A dilute three-dimensional Bose gas with two repulsive steps

Spinless bosons fill space, with ħ = mass = 1 and a pair potential v(r) that is 9 up to r = 0.7, 4 up to r = 1 and 0 beyond. We bound the ground-state energy per particle, e, in the thermodynamic limit, at the densities n = 0.00001, n = 0.000005, n = 10⁻¹⁰ and n = 2×10⁻¹⁸.

Bounds on e are rounded outwards (lower ones down, upper ones up), and the gaps between them come from the printed numbers. Each k² is rounded down.

Solve ∇²f = vf outwards, with sinh(κr)/r and cosh(κr)/r, κ = √v: κ = 3 gives f′/f = 1.663 at r = 0.7 and κ = 2 gives f′/f = 1.2761 at r = 1. Matching 1 − a/r gives the scattering length a = 1.2761/2.2761 = 0.56065. Energies marked * are in units of the dilute limit, 2πna. The mean field would give e* ≤ 3.398.

Dyson's lemma. If −∇²f + vf = k²f has f > 0 and f′ ≥ 0 up to R, then integrating along rays in the other particles' Voronoi cells gives H ≥ k²X/2, where X counts the particles with a neighbour within R. The others form a packing, so their share is at most √2/(nR³) (Hales), and e ≥ k²(1 − share)/2.

From above, take such an f with f′(b) just above 0, scaled to 1 from b on. Its product over pairs has e = (n/2)∫g(v − ½∇²ln f) (Jackson–Feenberg). The bracket is nonnegative, and as f ≤ 1 the pair distribution obeys g ≤ f²/(1 − h)², with h = n∫(1 − f²). So e ≤ e₂/(1 − h)², where e₂ = (n/2)∫(f′² + vf²).

Quantity | n = 0.00001 | n = 0.000005 | n = 10⁻¹⁰ | n = 2×10⁻¹⁸
na³ | 1.76×10⁻⁶ | 8.81×10⁻⁷ | 1.76×10⁻¹¹ | 3.52×10⁻¹⁹
R | 66 | 85 | 3200 | 1.2×10⁶
k² | 0.00000594 | 0.00000277 | 5.13×10⁻¹¹ | 9.73×10⁻¹⁹
packed share | 0.492 | 0.4606 | 0.432 | 0.4092
e* ≥ | 0.0428 | 0.0424 | 0.0413 | 0.0407
b | 20 | 30 | 1000 | 400000
h | 0.00572 | 0.00640 | 0.000141 | 4.52×10⁻⁷
e₂* | 1.0346 | 1.02286 | 1.0007 | 1.0000
e* ≤ | 1.0466 | 1.0361 | 1.0010 | 1.0001

Cells (Lieb–Yngvason). In Neumann cells of side ℓ, keep a share η of the kinetic energy, with gap Δ = ηπ²/(2ℓ²), and turn the rest into UX, with U = (1 − η)k²/2. In the constant state |0⟩ of p particles, let q be the chance that a pair is within R, and q₀ ≤ 1 its value without walls. Then ⟨X⟩ ≥ x = p(q/q₀)(1 − (1 − q₀)^(p−1)), and counting pairs gives ⟨X²⟩/⟨X⟩ ≤ w = min(p, p(p − 1)q[2 + (p − 2)(4q₀ + (p − 3)q)]/x). Since X ≥ X|0⟩⟨0|X/⟨X⟩, the cell's energy Eₚ is at least the smaller root of E² − (Δ + Uw)E + ΔUx, and E₁ = 0. If Eₚ ≥ μp − c up to a p at which Eₚ ≥ μp, superadditivity extends that to all p, and e ≥ μ − c/(nℓ³). The tables show a few p, and their x, w and Eₚ* use unrounded inputs.

n = 0.00001: ℓ = 67, R = 22, k² = 0.000165 and η = 0.37 give Δ* = 11.5, U* = 1.48 and q = 0.09941. Take μ* = 0.3889.
p | 2 | 3 | 7 | 10
x | 0.1988 | 0.5523 | 2.901 | 5.123
w | 2.000 | 2.801 | 7.000 | 10.00
Eₚ* | 0.2375 | 0.6250 | 2.559 | 3.895
Eₚ* − μ*p | −0.5403 | −0.5417 | −0.1633 | 0.006
The worst of all p ≤ 10 is p = 3, so e* ≥ 0.3889 − 0.5417/3.00763, which certifies 0.208.

n = 0.000005: ℓ = 84, R = 27, k² = 0.0000887 and η = 0.32 give Δ* = 12.7, U* = 1.71 and q = 0.09411. Take μ* = 0.4258.
p | 2 | 3 | 7 | 10
x | 0.1882 | 0.5254 | 2.808 | 5.008
w | 2.000 | 2.748 | 7.000 | 10.00
Eₚ* | 0.2580 | 0.6833 | 2.789 | 4.262
Eₚ* − μ*p | −0.5936 | −0.5941 | −0.1916 | 0.004
The worst of all p ≤ 10 is p = 3, so e* ≥ 0.4258 − 0.5941/2.96352, which certifies 0.225.

n = 10⁻¹⁰: ℓ = 4700, R = 690, k² = 5.12×10⁻⁹ and η = 0.15 give Δ* = 95.1, U* = 6.18 and q = 0.01117. Take μ* = 1.045.
p | 2 | 5 | 10 | 20 | 29
x | 0.02234 | 0.2190 | 0.9538 | 3.775 | 7.621
w | 2.000 | 2.271 | 3.215 | 7.167 | 13.42
Eₚ* | 0.1223 | 1.192 | 5.101 | 18.32 | 30.31
Eₚ* − μ*p | −1.9677 | −4.033 | −5.349 | −2.58 | 0.005
The worst of all p ≤ 29 is p = 10, so e* ≥ 1.045 − 5.349/10.3823, which certifies 0.529.

n = 2×10⁻¹⁸: ℓ = 3.6×10⁶, R = 150000, k² = 4.98×10⁻¹⁶ and η = 0.037 give Δ* = 2000, U* = 34.0 and q = 0.0002890. Take μ* = 1.703.
p | 2 | 46 | 92 | 239 | 385
x | 0.0005780 | 0.5943 | 2.387 | 15.86 | 40.34
w | 2.000 | 2.618 | 4.485 | 19.12 | 47.39
Eₚ* | 0.01903 | 19.55 | 78.33 | 502.6 | 1087
Eₚ* − μ*p | −3.38697 | −58.788 | −78.346 | 95.583 | 431.345
The worst of all p ≤ 385 is p = 92, so e* ≥ 1.703 − 78.346/93.312, which certifies 0.863.

Result | n = 0.00001 | n = 0.000005 | n = 10⁻¹⁰ | n = 2×10⁻¹⁸
e* ≥, cells reoptimized for Temple's Ux(Δ − Uw)/(Δ − Ux) | 0.179 | 0.191 | 0.513 | 0.861
best gap/upper bound | 80% | 78% | 47% | 14%